The hyperfine ground state of an organic triplet with 20 nuclei

A spin 1, S₁, has H = Σ A S₁·I (model values, MHz) with 2 × ¹H (I = 1/2, A = 60), 2 × ¹³C (I = 1/2, A = 50), 2 × ¹³C (I = 1/2, A = 24), 2 × ¹H (I = 1/2, A = 15), 2 × ¹H (I = 1/2, A = 5), 4 × ¹H (I = 1/2, A = 3), 2 × ¹H (I = 1/2, A = 2) and 4 × ¹H (I = 1/2, A = −1). Bound the lowest energy E₀.

Bounds are rounded outwards (lower ones down, upper ones up), term by term in the sums for δ. Errors come from the printed bounds.

E₀ is at least the sum of the minima of H's parts, and for spins a ≤ b a dot product lies between −a(b+1) and ab. Nucleus by nucleus, E₀ ≥ −2×60×(1/2)×(1 + 1) − 2×50×(1/2)×(1 + 1) − 2×24×(1/2)×(1 + 1) − 2×15×(1/2)×(1 + 1) − 2×5×(1/2)×(1 + 1) − 4×3×(1/2)×(1 + 1) − 2×2×(1/2)×(1 + 1) − 4×1×1×(1/2) = −326.

Call the groups' total spins S₂ to S₉. A star of bonds has no sign problem, so by Perron–Frobenius the ground state has each at its largest size, K = 2×1/2 = 1 for S₂, 2×1/2 = 1 for S₃, 2×1/2 = 1 for S₄, 2×1/2 = 1 for S₅, 2×1/2 = 1 for S₆, 4×1/2 = 2 for S₇, 2×1/2 = 1 for S₈ and 4×1/2 = 2 for S₉. Lieb–Mattis gives its total spin, S = |1 + 1 + 1 + 1 + 1 + 2 + 1 − 2 − 1| = 5. The collinear state gives E₀ ≤ −1×(60×1 + 50×1 + 24×1 + 15×1 + 5×1 + 3×2 + 2×1 + 1×2) = −164, and group by group E₀ ≥ −60×1×(1 + 1) − 50×1×(1 + 1) − 24×1×(1 + 1) − 15×1×(1 + 1) − 5×1×(1 + 1) − 3×1×(2 + 1) − 2×1×(1 + 1) − 1×1×2 = −323.

Slice the couplings into nested layers, each with one coupling to a sum of spins S(…):
  10 S₁·S₂ ≥ −10×1×(1 + 1) = −20
  26 S₁·S(2,3) ≥ −26×1×(2 + 1) = −78
  9 S₁·S(2,3,4) ≥ −9×1×(3 + 1) = −36
  10 S₁·S(2,3,4,5) ≥ −10×1×(4 + 1) = −50
  2 S₁·S(2…6) ≥ −2×1×(5 + 1) = −12
  S₁·S(2…7) ≥ −1×1×(7 + 1) = −8
  2 S₁·S(2…8) ≥ −2×1×(8 + 1) = −18
  −S₁·S₉ ≥ −1×1×2 = −2
So E₀ ≥ −224.

The negative couplings give at least −2, and the positive ones can be treated better. Split S₁ into 2 spins 1/2, and minimize each alone. For spin 1/2 and A > 0 the ground state has every group up and the central spin down, mixed with single flip-flops. Its energy is −ΣAK/2 − δ, where the secular equation reads δ = Σ A²K/(2ΣAK + 2δ − A). Here 2ΣAK = 324 and A²K = 60²×1 = 3600, 50²×1 = 2500, 24²×1 = 576, 15²×1 = 225, 5²×1 = 25, 3²×2 = 18, 2²×1 = 4. The right side falls with δ, so upper and lower bounds alternate, starting from half the largest A:
  δ ≤ 30 gives δ ≥ 3600/324 + 2500/334 + 576/360 + 225/369 + 25/379 + 18/381 + 4/382 ≥ 11.11 + 7.48 + 1.6 + 0.6 + 0.06 + 0.04 + 0.01 = 20.9
  δ ≥ 20.9 gives δ ≤ 3600/305.8 + 2500/315.8 + 576/341.8 + 225/350.8 + 25/360.8 + 18/362.8 + 4/363.8 ≤ 11.78 + 7.92 + 1.69 + 0.65 + 0.07 + 0.05 + 0.02 = 22.18
  δ ≤ 22.18 gives δ ≥ 3600/308.36 + 2500/318.36 + 576/344.36 + 225/353.36 + 25/363.36 + 18/365.36 + 4/366.36 ≥ 11.674 + 7.852 + 1.672 + 0.636 + 0.068 + 0.049 + 0.01 = 21.961
  δ ≥ 21.961 gives δ ≤ 3600/307.922 + 2500/317.922 + 576/343.922 + 225/352.922 + 25/362.922 + 18/364.922 + 4/365.922 ≤ 11.692 + 7.864 + 1.675 + 0.638 + 0.069 + 0.05 + 0.011 = 21.999
So E₀ ≥ −2 − 2×(324/4 + 21.999) = −207.998.

From above, couple spins of sizes a and b to c (a ⊗ b → c), step by step. In a coupled state Sᵢ acts as gᵢS(X) (projection theorem), with g = 1 at first. Joining X to Y adds the energy G times the product S(X)·S(Y), where G = Σ A gᵢgⱼ over the bonds between them:
  Align S(2,3,4) to 3: g = 1/3.
  Align S(5,6,7,8) to 5: g = 1/5 for spin 1 and 2/5 for spin 2.
  S₁ with S(2,3,4), 1 ⊗ 3 → 2: product (6 − 2 − 12)/2 = −4, G = 60×(1/3) + 50×(1/3) + 24×(1/3) = 134/3, energy −536/3; g scales by (2 − 4)/6 = −1/3 and 4/3.
  S(1,2,3,4) with S(5,6,7,8), 2 ⊗ 5 → 7: product (56 − 6 − 30)/2 = 10, G = 15×(−1/3)×(1/5) + 5×(−1/3)×(1/5) + 3×(−1/3)×(2/5) + 2×(−1/3)×(1/5) = −28/15, energy −56/3; g scales by (6 + 10)/56 = 2/7 and 5/7.
  S(1…8) with S₉, 7 ⊗ 2 → 5: product (30 − 56 − 6)/2 = −16, G = −1×(−2/21) = 2/21, energy −32/21.
So E₀ ≤ −536/3 − 56/3 − 32/21 = −1392/7, with S = 5.

Diagonalizing 1851 states certifies −206.39 ≤ E₀ ≤ −206.38 MHz. Measured from the upper end, and relative to the 42.38 that it gains below the collinear state, the errors are 282% for nuclei, 275% for groups, 42% for layers, 3.8% for δ and 18% for the coupled state. At total Sᶻ = 5, ⟨Sᶻ⟩ ≈ −0.696 for S₁, 0.816 for S₂, 0.850 for S₃, 0.919 for S₄, 0.934 for S₅, 0.952 for S₆, 1.920 for S₇, 0.967 for S₈ and −1.662 for S₉.